The spinless Salpeter equation for a particle of mass 2 in a sum of two powers

In the continuum in three dimensions (ħ = c = 1), H = √(p² + 4) + V(r), with V = r^(3/2) − 1/√r. Bound the lowest level E for ℓ = 0, 1 and 3. Gaps are relative to the kinetic energy, without the rest mass.

Bounds are rounded outwards (lower ones down, upper ones up). Gaps and other percentages come from the printed numbers.

Two local substitutes for the root give lower bounds. One is Herbst's inequality, which in the sector ℓ is |p| ≥ C/r with C = 2Γ(ℓ/2 + 1)²/Γ(ℓ/2 + ½)². It's applied after √(p² + 4) ≥ s|p| + 2√(1 − s²) for any s in [0, 1]. The other uses that the square root is operator monotone: for any φ(r), 4 + p² ≥ M = 4 + φ′ + (2ℓ + 2)φ/r − φ², so H ≥ V + √M if M ≥ 0. From above, the root lies below each tangent (4 + p² + μ²)/(2μ), which gives a Schrödinger operator, and Ritz's method can take it exactly in momentum space. All bounds are proved in interval arithmetic. Brackets show the gap to the best bound on the other side.

For ℓ = 0, where the kinetic energy is about 0.938 (uncertified):
- With C = 2/π and s = 0.67, V + 0.67C/r ≥ −0.2662, with its minimum at r ≈ 0.37, and the mass adds about 1.4847, so E ≥ 1.218 (87%).
- φ = 2 gives M = 4/r and E ≥ 1.754 (29%), tightest at r ≈ 0.58.
- φ = 0.95 + 2r e^(−0.5r) gives M = 1.9/r + 3.0975 + 6e^(−0.5r) − 4.8r e^(−0.5r) − 4r²e^(−r) and E ≥ 1.951 (8.5%), tightest at r ≈ 0.40.
- The best φ solves a Klein–Gordon problem: a validated node count shows 4 + p² ≥ max(2.002 − V, 0)², so E ≥ 2.002 (3.1%).
- The nonrelativistic tangent μ = 2 adds 2 to the level of p²/4 + V, at most 0.2731, so E ≤ 2.274 (29%).
- The tangent μ = 2.91 adds about 2.1423 to the level of p²/5.82 + V, at most −0.0282, so E ≤ 2.115 (12%).
- The radial function e^(−2.4r) has ⟨V⟩ ≈ −0.9032 and ⟨p²⟩ = 5.76, so Jensen's inequality would put its kinetic term below 3.1241. Its momentum density, ∝ p²/(p² + 5.76)⁴, gives about 2.9585, so E ≤ 2.056 (5.8%).
- Polynomials of 4, 6 and 8 terms times e^(−5r) give E ≤ 2.03088, 2.03070 and 2.03069 (1.8 s).
So 2.002 ≤ E ≤ 2.03069, a gap of 3.1%. The last Ritz step gained under 0.1% of that.

For ℓ = 1, where the kinetic energy is about 1.22 (uncertified):
- With C = π/2 and s = 0.73, V + 0.73C/r ≥ 1.023, with its minimum at r ≈ 0.74, and the mass adds about 1.3669, so E ≥ 2.38 (52%).
- φ = 2 gives M = 8/r and E ≥ 2.75 (22%), tightest at r ≈ 0.78.
- φ = 0.64 + 8.82r/(4 + r²) gives M = 2.56/r + 3.5904 + 44.1/(4 + r²) − 11.2896r/(4 + r²) − 95.4324r²/(4 + r²)² and E ≥ 2.982 (3.0%), tightest at r ≈ 0.30 and 1.0.
- The best φ gives E ≥ 3.001 (1.4%).
- The nonrelativistic tangent μ = 2 adds 2 to the level of p²/4 + V, at most 1.3650, so E ≤ 3.365 (30%).
- The tangent μ = 3.2 adds 2.225 to the level of p²/6.4 + V, at most 0.8624, so E ≤ 3.088 (7.1%).
- The radial function r e^(−2.8r) has ⟨V⟩ = −661√35 √π/28672 ≈ −0.2417 and ⟨p²⟩ = 7.84, so Jensen's inequality would put its kinetic term below 3.4410. Its momentum density, ∝ p⁴/(p² + 7.84)⁶, gives about 3.3000, so E ≤ 3.059 (4.8%).
- Polynomials of 4, 6 and 8 terms times r e^(−4r) give E ≤ 3.01822, 3.01815 and 3.01814 (2.1 s).
So 3.001 ≤ E ≤ 3.01814, a gap of 1.4%. The last Ritz step gained under 0.1% of that.

For ℓ = 3, where the kinetic energy is about 1.83 (uncertified):
- With C = 9π/8 and s = 0.83, V + 0.83C/r ≥ 2.846, with its minimum at r ≈ 1.2, and the mass adds about 1.116, so E ≥ 3.96 (27%).
- φ = 19/(5 + r) gives M = 4 + 152/(r(5 + r)) − 380/(5 + r)² and E ≥ 4.20 (14%), tightest at r ≈ 1.3.
- φ = 28.6/(5 + r) − 15.4r e^(−2r) gives M = 4 + 228.8/(r(5 + r)) − 846.56/(5 + r)² − 138.6e^(−2r) + 30.8r e^(−2r) + 880.88r e^(−2r)/(5 + r) − 237.16r²e^(−4r) and E ≥ 4.421 (2.3%), tightest at r ≈ 1.1.
- The best φ gives E ≥ 4.452 (0.58%).
- The nonrelativistic tangent μ = 2 adds 2 to the level of p²/4 + V, at most 3.1236, so E ≤ 5.124 (37%).
- The tangent μ = 3.8 adds about 2.4263 to the level of p²/7.6 + V, at most 2.1011, so E ≤ 4.528 (4.2%).
- The radial function r³ e^(−3.5r) has ⟨V⟩ ≈ 0.5967 and ⟨p²⟩ = 12.25, so Jensen's inequality would put its kinetic term below 4.0312. Its momentum density, ∝ p⁸/(p² + 12.25)¹⁰, gives about 3.9094, so E ≤ 4.507 (3.0%).
- Polynomials of 4, 6 and 8 terms times r³ e^(−5r) give E ≤ 4.46327, 4.46271 and 4.46270 (2.1 s).
So 4.452 ≤ E ≤ 4.46270, a gap of 0.58%. The last Ritz step gained under 0.1% of that.

The step from ℓ = 0 to ℓ = 1 is therefore between 0.970 and 1.017.